Weighted clusters for the SU(4) Heisenberg model on a six-coordinated tetragonal net, J = (1, 0.2, 0.5)

SU(4) spins, each with four colours, sit on an infinite six-coordinated tetragonal net. Its 3D cell has eight sites (A1 to A8), and A2(0,1,0) is A2 shifted by (0,1,0) cells. Each cell's 24 bonds form three symmetry classes:
class 1, J₁ = 1: A1–A2, A1–A2(0,1,0), A3–A5, A3–A5(1,0,0), A4–A6, A4–A6(1,0,0), A7–A8, A7–A8(0,−1,0) (making chains)
class 2, J₂ = 0.2: A1–A3, A1–A3(0,0,1), A2–A4, A2–A4(1,0,1), A5–A7, A5–A7(0,1,1), A6–A8(0,0,1), A6–A8(−1,−1,0) (making chains)
class 3, J₃ = 0.5: A1–A4(0,1,1), A1–A5(0,−1,0), A2–A3(1,0,1), A2–A6(1,−1,0), A3–A7(1,0,1), A4–A8(0,−1,1), A5–A8(−1,0,0), A6–A7 (making chains)
H = Σ J Pᵢⱼ counts each bond once. Pᵢⱼ swaps two sites' colours. Bound the ground-state energy per site, e.

Bounds are rounded outwards (lower ones down, upper ones up). Unless stated otherwise, gaps and percentages come from the printed numbers.

Let p₁, p₂, p₃ be the means of ⟨P⟩ over each class. Then e = p₁ + 0.2 p₂ + 0.5 p₃. The contents of Young diagrams with at most four rows show p₁ ≥ −1 on a bond, 2p₁ + 2p₃ ≥ −3 on a four-arm star (A1, A2, A2(0,1,0), A5(0,−1,0), A4(0,1,1)) and 2p₁ + 2p₂ + 2p₃ ≥ −3 on a six-arm star (A1, A2, A3, A2(0,1,0), A3(0,0,1), A5(0,−1,0), A4(0,1,1)). Multiplying by 0.5, 0.15 and 0.1 and summing gives e ≥ −1.2500.

Any state bounds e from above. These repeat a unit along the given cell vectors, perhaps with commuting or disjoint gates on top, so that interval arithmetic can evaluate them on the infinite lattice.
optimized unit | repeated by | e ≤
eight unentangled spins | (1,0,0) (0,1,0) (0,0,1) | 10⁻⁶
two 8-site clusters | (1,1,0) (1,0,1) (0,1,1) | −0.5373
two 8-site clusters joined by five 2-site gates | (1,1,0) (1,0,1) (0,1,1) | −0.6295

For Anderson's cluster bound, spread one cell's total couplings, 8 for p₁, 1.6 for p₂ and 4 for p₃, over the matching terms in a cluster, to make an operator W. Averaged over its symmetry copies, ⟨W⟩ = 8e in the ground state, so e ≥ λ/8 for its lowest eigenvalue λ. The weights can be tuned, and other terms added with weights that cancel over equivalent places, since neither changes that average. These are four of 28 clusters tried with tuned weights, each the best trade-off of bound and simplicity in its size range, except III, picked as a weaker contrast:
I, a pentagon with one of its 20 neighbours: A1, A2, A4, A6(1,0,0), A2(0,1,0), A5(0,−1,0)
II, a pentagon with two of its 20 neighbours: A1, A2, A4, A6(1,0,0), A2(0,1,0), A3, A5(0,−1,0)
III, a hexagon with two of its 24 neighbours: A1, A2(0,1,0), A4(0,1,0), A8(0,0,1), A7(0,0,1), A5(0,−1,0), A3, A6
IV, A1 with its six neighbours and three further sites: A1, A3, A3(0,0,1), A2(0,1,0), A2, A5(0,−1,0), A4(0,1,1), A4, A6(1,0,0), A2(−1,0,−1)

The table has certified lower bounds on e, with the number of free weights in brackets. The gap is from a row's best bound to the best trial state's energy, relative to 1.0545, that state's depth below the infinite-temperature energy 0.425.
cluster | sites | bonds by class | equal weights | tuned weights | added pair terms | added three-site terms | gap | seconds
I | 6 | 3+1+2 | −1.2804 | −1.2350 (3) | −1.2181 (4) | −1.2181 (5) | 56% | 0.2
II | 7 | 3+2+2 | −1.2879 | −1.2225 (4) | −1.2062 (7) | −1.2062 (11) | 55% | 0.3
III | 8 | 2+4+2 | −1.5831 | −1.4995 (1) | −1.4991 (2) | none free | 82% | 0.3
IV | 10 | 3+4+4 | −1.2688 | −1.1382 (8) | −1.1187 (17) | not run | 46% | 6
On IV, tuned weights close 20% of the gap from −1.2688 and added pair terms 3.1%. The 7 sites of II beat the 8 of III by 0.2929.

Number the sites of IV from 1 to 10. Each row's terms share its weight evenly.
for | terms | equal weight | mean in a ground state of that W | tuned weight
p₁ | 1–4 | 8/3 | −0.940 | 4.11
p₁ | 1–5 | 8/3 | −0.994 | 1.77
p₁ | 8–9 | 8/3 | −0.976 | 2.12
p₂ | 1–2 | 0.4 | 0.156 | 0.5
p₂ | 1–3 | 0.4 | 0.071 | 0.49
p₂ | 5–8 | 0.4 | 0.147 | 0.61
p₂ | 8–10 | 0.4 | −0.954 | 0
p₃ | 1–6 | 1 | −0.475 | 1.14
p₃ | 1–7 | 1 | −0.475 | 1.14
p₃ | 2–10 | 1 | −0.996 | 0
p₃ | 4–9 | 1 | −0.213 | 1.72
Equal weights let p₃ be −0.996 on 2–10 but −0.213 on the equivalent 4–9. Tuning gives these two terms the weights 0 and 1.7, and both means become −0.428 in a mixture of the tuned W's lowest states. For the Young diagrams [5,2,2,1], [5,3,1,1], [6,2,1,1], [3,3,2,2], [4,2,2,2], W's lowest levels are −9.1055, −9.1055, −9.1055, −9.1040, −9.1040, and no other sector goes below the least of them. With these rounded weights, interval Cholesky factorization proves W ≥ −9.1056, so e ≥ −1.1382.

That optimum still tells apart operators that the lattice makes equivalent. Added terms equalize the sets (a), (b) and (c) in turn, each the best of up to four tried, using three of the nine further free weights.
set | added terms | mean just before its turn | weight
(a) | P on 1–9 | 0.019 | 0.351
(a) | P on 5–6 | −0.371 | −0.351
(b) | P on 2–3 | 0.996 | 0.028
(b) | P on 5–10 | 0.286 | −0.028
(c) | P on 4–7 | −0.180 | −0.406
(c) | P on 4–8 | 0.021 | 0.406
The eleven earlier weights are now 4.762, 2.898, 0.34, 0.575, 0.574, 0.448, 0.003, 1.611, 1.502, 0.003, 0.884. With this rounding, W ≥ −8.9745, so e ≥ −1.1219, a gain of 0.0163. With unrounded weights, the three steps bring 60%, 8% and 32% of the gain. The table's −1.1187 comes from a separate certificate, with all 17 free weights tuned to seven decimals.

The best lower bound is the table's entry for IV with added pair terms, whose certificate isn't printed. So −1.1187 ≤ e ≤ −0.6295, which is 0.6295 to 1.1187 below the unentangled state's 0.
uncertified mean | optimum of cluster IV | best trial state | difference × coefficient in e
p₁ | −0.9373 | −0.7229 | 0.2144
p₂ | 0.0563 | 0.2104 | 0.0308
p₃ | −0.3852 | 0.1026 | 0.2439
The last column adds up to 0.4891, which differs from cluster IV's gap of 0.4892 owing to rounding.

Retuning cluster II, without added terms, at other values of J₃ gives these bounds, beside its uncertified means:
J₃ | e ≥ | p₁ | p₂ | p₃
−0.1 | −1.1078 | −0.95 | −0.56 | 0.45
0.1 | −1.0542 | −0.98 | −0.34 | −0.09
0.3 | −1.1071 | −0.94 | −0.17 | −0.45
0.7 | −1.3899 | −0.75 | −0.09 | −0.89
0.9 | −1.5732 | −0.70 | −0.14 | −0.94
1.3 | −1.9550 | −0.65 | −0.22 | −0.97
Used as a trial state at another J₃, the original ground state has energy e + (p₃)(J₃ − 0.5), which can't be below that row's bound. Since e ≤ −0.6295, J₃ = −0.1 gives p₃ ≤ (−1.1078 + 0.6295)/(−0.6) ≤ 0.798.